First hole band in a continuum model of twisted bilayer WSe₂ at 2.5°

Take a moiré period of 7.6 nm and a mass of 0.43 mₑ, rounded so that a wave p = (h, j), in reciprocal vectors 60° apart, costs 81|p|² = 81(h² + hj + j²) meV. Summing over g = (1, 0), (−1, 1), (0, −1), and with illustrative couplings, one valley's holes see −10 Σ cos(g·r + 145°) in layer 1 and −10 Σ cos(g·r − 145°) in layer 2. Tunnelling out of layer 2 multiplies by −18 Σ exp(iq·r), over q = (−1/3, −1/3), (2/3, −1/3), (−1/3, 2/3). Bloch vector k has p = k + G + K in layer 1 and k + G − K in layer 2, with K = (1/3, 1/3). G is any reciprocal vector. With bands E₁(k) ≤ E₂(k) ≤ …, bound the first one's width W and the gap Δ = min E₂ − max E₁, and test whether the band is topological.

Bounds not marked as approximate are rounded outwards (lower ones down, upper ones up), scaled squared distances up and margins down. Percentages and bounds on W and Δ come from the printed numbers.

The potential is at least −27.2 and the tunnelling at most 54 in norm, so H ≥ 81|p|² − 81.2. Using that on the waves beyond a cutoff, in the Schur complement, gives a lower matrix to set against Ritz's. At Γ and ±K, combine each wave with its turns by 120°, which takes (1, 0) to (−1, 1), and by 240°, weighted by 1, ωᵐ and ω²ᵐ, with ω = exp(2πi/3). H conserves this rotation index m, and the waves with |p|² ≤ 1/3 give these small matrices:

k | m | layer: diagonal entry | size of coupling | lowest level ≤ | with more waves
Γ | 0 | 1: 27 − 10 cos 145° ≈ 35.19; 2: 27 − 10 cos 145° ≈ 35.19 | 36 | −0.8 | [−1.9, −1.8]
Γ | 1 | 1: 27 − 10 cos 265° ≈ 27.87; 2: 27 − 10 cos 265° ≈ 27.87 | 18 | 9.9 | [6.2, 6.3]
Γ | 2 | 1: 27 − 10 cos 25° ≈ 17.94; 2: 27 − 10 cos 25° ≈ 17.94 | 18 | 0 | [−1.0, −0.9]
K | 0 | 1: 27 − 10 cos 145° ≈ 35.19; 2: 0 | 18√3 | −18.2 | [−18.9, −18.8]
K | 1 | 1: 27 − 10 cos 25° ≈ 17.94 | – | 18.0 | [9.0, 9.1]
K | 2 | 1: 27 − 10 cos 265° ≈ 27.87 | – | 27.9 | [17.0, 17.1]

Inversion with the layers swapped gives −K the levels of K, with the same m. In the whole zone |k| ≤ 1/√3, and one lower matrix serves for all levels below 11 if the omitted waves lie higher:

waves | omitted waves at least | upper − lower for E₁ and E₂ at the corners
24 | 81(√(13/3) − 1/√3)² − 81.2 ≈ 102 | up to about 0.075
42 | 81(√(19/3) − 1/√3)² − 81.2 ≈ 223 | up to about 0.0032

The symmetry k → −k, the rotations and a mirror with complex conjugation leave 1/12 of the zone, a triangle with corners Γ = (0, 0), M = (1/2, 0) and K = (1/3, 1/3). Cut it into cells, and let μ ≤ E₁ be the lower matrix's least eigenvalue. For any point c, μ − 81|k − c|² is concave in k, so its least value at the corners bounds the whole cell. With rounded entries, four triangles give E₁ ≥ −19.4:

corners | μ there | c | 81 × squared distance to c | least difference
Γ, M, (1/6, 1/6) | −1.9, −17.4, −14.5 | (0.4, 0.05) | 14.8, 0.7, 3.4 | −18.1
(1/6, 1/6), (1/3, 1/12), K | −14.5, −16.6, −18.9 | (0.33, 0.27) | 4.4, 2.8, 0.4 | −19.4
(1/3, 1/12), (5/12, 1/6), K | −16.6, −18.2, −18.9 | (0.33, 0.27) | 2.8, 0.8, 0.4 | −19.4
(1/3, 1/12), M, (5/12, 1/6) | −16.6, −17.4, −18.2 | (0.44, 0.12) | 1.4, 0.9, 0.2 | −18.4

From above, freeze each cell's lowest state at its centre. Its energy is convex in k, so the corners prove E₁ ≤ −0.4:

corners | frozen state's energy there
Γ, (1/4, 0), (1/12, 1/12) | −0.4, −12.2, −8.1
(1/12, 1/12), (1/4, 0), (1/6, 1/6) | −8.3, −11.9, −13.9
(1/6, 1/6), M, K | −13.7, −15.0, −17.5
(1/4, 0), M, (1/6, 1/6) | −12.5, −16.6, −12.8

E₂ is bounded from below like E₁, after adding to the lower matrix a large multiple of the projector on the centre's lowest state, which has rank one. Conversely, E₁ ≤ −18.865 at K, E₁ ≥ −1.850 at Γ and E₂ ≤ −0.927 at Γ, so Δ ≤ 0.923 and W ≥ 17.015. The slack is the distance to that, as a share of it. Now bisect the worst cell repeatedly, each half keeping its parent's bound if that is better. Here the corner values and distances aren't rounded.

triangles, at most | min E₁ ≥ | max E₁ ≤ | min E₂ ≥ | W ≤ | slack | time
4 | −19.3 | −0.4 | −1.5 | 18.9 | 11% | 0.1 s
16 | −18.871 | −1.839 | −0.937 | 17.032 | 0.10% | 0.4 s

So 17.015 ≤ W ≤ 17.032 and 0.902 ≤ Δ ≤ 0.923 meV. The band is isolated, with Δ/W ≥ 0.052, and has m = 0, 0 and 0 at Γ, K and −K. Up to sign, their sum is the Chern number modulo 3, so that is a multiple of 3, perhaps zero.

As the tunnelling varies from its 18 meV, these are the lowest state's m and the least margin by which it lies below the next:

tunnelling | Γ | K | −K
2 | 2, by 3.1 | 0, by 18 | 0, by 18
5 | 2, by 7.9 | 0, by 19 | 0, by 19
12 | 2, by 5.1 | 0, by 23 | 0, by 23
30 | 0, by 12 | 0, by 36 | 0, by 36

So bands 1 and 2 touch at Γ between 12 and 30.